How much charge puts BH⁵⁺'s 3dδ level at −2?

An electron in ℝ³ has H = −½Δ − λ(5/r_A + 1/r_B) in atomic units, with A and B fixed 2.5 apart. 3dδ is the lowest level with axial angular momentum 2. We enclose the coupling λ at which its energy is −2.

Bounds are rounded outwards (lower ones down, upper ones up), and the denominator ⟨P·WP⟩ is rounded down. Gaps come from the printed bounds.

Put ξ = (r_A+r_B)/2.5, η = (r_B−r_A)/2.5 and ψ = (x+iy)²e^(−2.5ξ)P(ξ,η), with AB along z. Times 2r_Ar_B, the equation becomes LP = λWP, with W = 15ξ + 10η ≥ 5 and
LP = −(ξ²−1)(P_ξξ − 5P_ξ) − 6ξ(P_ξ − 2.5P) − (1−η²)(P_ηη − 6.25P) + 6ηP_η.
L is symmetric for the weight [(ξ²−1)(1−η²)]²e^(−5ξ), under which ξ and η are independent, with ⟨ξ⟩ = 73/43, ⟨ξ²⟩ = 653/215, ⟨ξ³⟩ = 6181/1075, ⟨ξ⁴⟩ = 62123/5375, ⟨η²⟩ = 1/7, ⟨η⁴⟩ = 1/21, ⟨η⁶⟩ = 5/231, ⟨η⁸⟩ = 5/429, ⟨η¹⁰⟩ = 1/143 and ⟨η¹²⟩ = 1/221.

λ is the lowest eigenvalue of this problem, and Temple's bound needs a floor ρ under the second. The values of 1/λ are the eigenvalues of the attraction relative to −½Δ + 2. For one charge Z they are (1/2)Z times 1/3 (once), 1/4, 1/5, …, from hydrogen's levels at m = 2. By Weyl's inequality, the sum's second is at most A's second plus B's first. So 1/λ₂ ≤ (5/2)(1/4) + (1/2)(1/3), and ρ = 24/19 will do. Adding the two top ones already gives λ ≥ 1.

L acts as
L(1) = 6.25 + 15ξ − 6.25η²,
L(η) = 12.25η + 15ξη − 6.25η³,
L(η²) = −2 + 20.25η² + 15ξη² − 6.25η⁴,
L(η³) = −6η + 30.25η³ + 15ξη³ − 6.25η⁵,
L(ξη⁴) = −12ξη² − 5η⁴ + 36.25ξη⁴ + 20ξ²η⁴ − 6.25ξη⁶,
so P = 3 + 6η + 7η² + 5η³ + ξη⁴ has LP = 4.75 + 45ξ + 43.5η + 90ξη + 123η² + 93ξη² + 113.75η³ + 75ξη³ − 48.75η⁴ + 36.25ξη⁴ − 31.25η⁵ + 20ξ²η⁴ − 6.25ξη⁶ and WP = 45ξ + 30η + 90ξη + 60η² + 105ξη² + 70η³ + 75ξη³ + 50η⁴ + 15ξ²η⁴ + 10ξη⁵.
Then ⟨P·LP⟩/⟨P·WP⟩ ≈ 881.807/813.977, the mean, is between 1.0833 and 1.0834, so λ ≤ 1.0834. The residual f = LP − 1.08WP is
4.75 − 3.6ξ + 11.1η − 7.2ξη + 58.2η² − 20.4ξη² + 38.15η³ − 6ξη³ − 102.75η⁴ + 36.25ξη⁴ − 31.25η⁵ + 3.8ξ²η⁴ − 10.8ξη⁵ − 6.25ξη⁶.
Averaged over η, f² is about 133.99 − 149.94ξ + 45.771ξ² − 1.7799ξ³ + 0.16830ξ⁴, and its exact coefficients give ⟨f²⟩ ≤ 10.2. The variance is at most ⟨f²/W⟩/⟨P·WP⟩, and W ≥ 5 puts that under 10.2/(5×813.977) ≤ 0.00251. Temple's bound, mean − variance/(ρ − mean), is λ ≥ 1.0833 − 0.00251/(24/19 − 1.0834) ≥ 1.069.

Goerisch's device recovers what W ≥ 5 wastes: for any polynomial w, ⟨f²/W⟩ ≤ 2⟨fw⟩ − ⟨Ww²⟩ + ⟨(f−Ww)²⟩/5. From 2.04 at w = 0, the best w of degrees (0,1) in ξ and η gives 2.04 (λ ≥ 1.0693), (1,2) gives 1.13 (λ ≥ 1.0755), (1,4) gives 0.512 (λ ≥ 1.0798), (2,6) gives 0.373 (λ ≥ 1.0807) and (4,8) gives 0.363 (λ ≥ 1.0808).

At w = 0, dropping any term but the 3 from 3 + 6η + 7η² + 5η³ + ξη⁴ leaves only λ ≤ 1.17 without 6η, [0.07, 1.13] without 7η², [0.82, 1.10] without 5η³ and [1.051, 1.085] without ξη⁴.

Lehmann's method maximizes Temple's bound over all P of given degrees in ξ and η, still with ρ = 24/19. The small w has the same degrees as P, and the large w, which the gap refers to, one more in ξ and two more in η. Each row raises whichever degree turns out to help more.
degrees | λ ≥ (small w) | λ ≥ (large w) | λ ≤ | gap/λ | time
(0,0) | none | 0.445 | 1.211 | 71% | 1 ms
(0,1) | 0.787 | 1.020 | 1.115 | 8.8% | 2 ms
(0,2) | 1.025 | 1.067 | 1.089 | 2.0% | 3 ms
(0,3) | 1.0654 | 1.0786 | 1.0838 | 0.48% | 5 ms
(0,4) | 1.0736 | 1.0811 | 1.0833 | 0.20% | 6 ms
(1,4) | 1.08152 | 1.08229 | 1.08267 | 0.035% | 30 ms
(1,5) | 1.082317 | 1.082553 | 1.082637 | 0.0078% | 20 ms
(2,5) | 1.082547 | 1.082603 | 1.082628 | 0.0023% | 60 ms
(2,6) | 1.0826061 | 1.0826207 | 1.0826259 | 0.00048% | 80 ms

By scaling, charges 5 and 1 at the distance 2.5λ have the energy (−2)/λ². By the virial theorem, distance times energy falls as they part, so BH⁵⁺ at 2.5 has 3dδ above (−2)/1.08262 ≥ −1.848.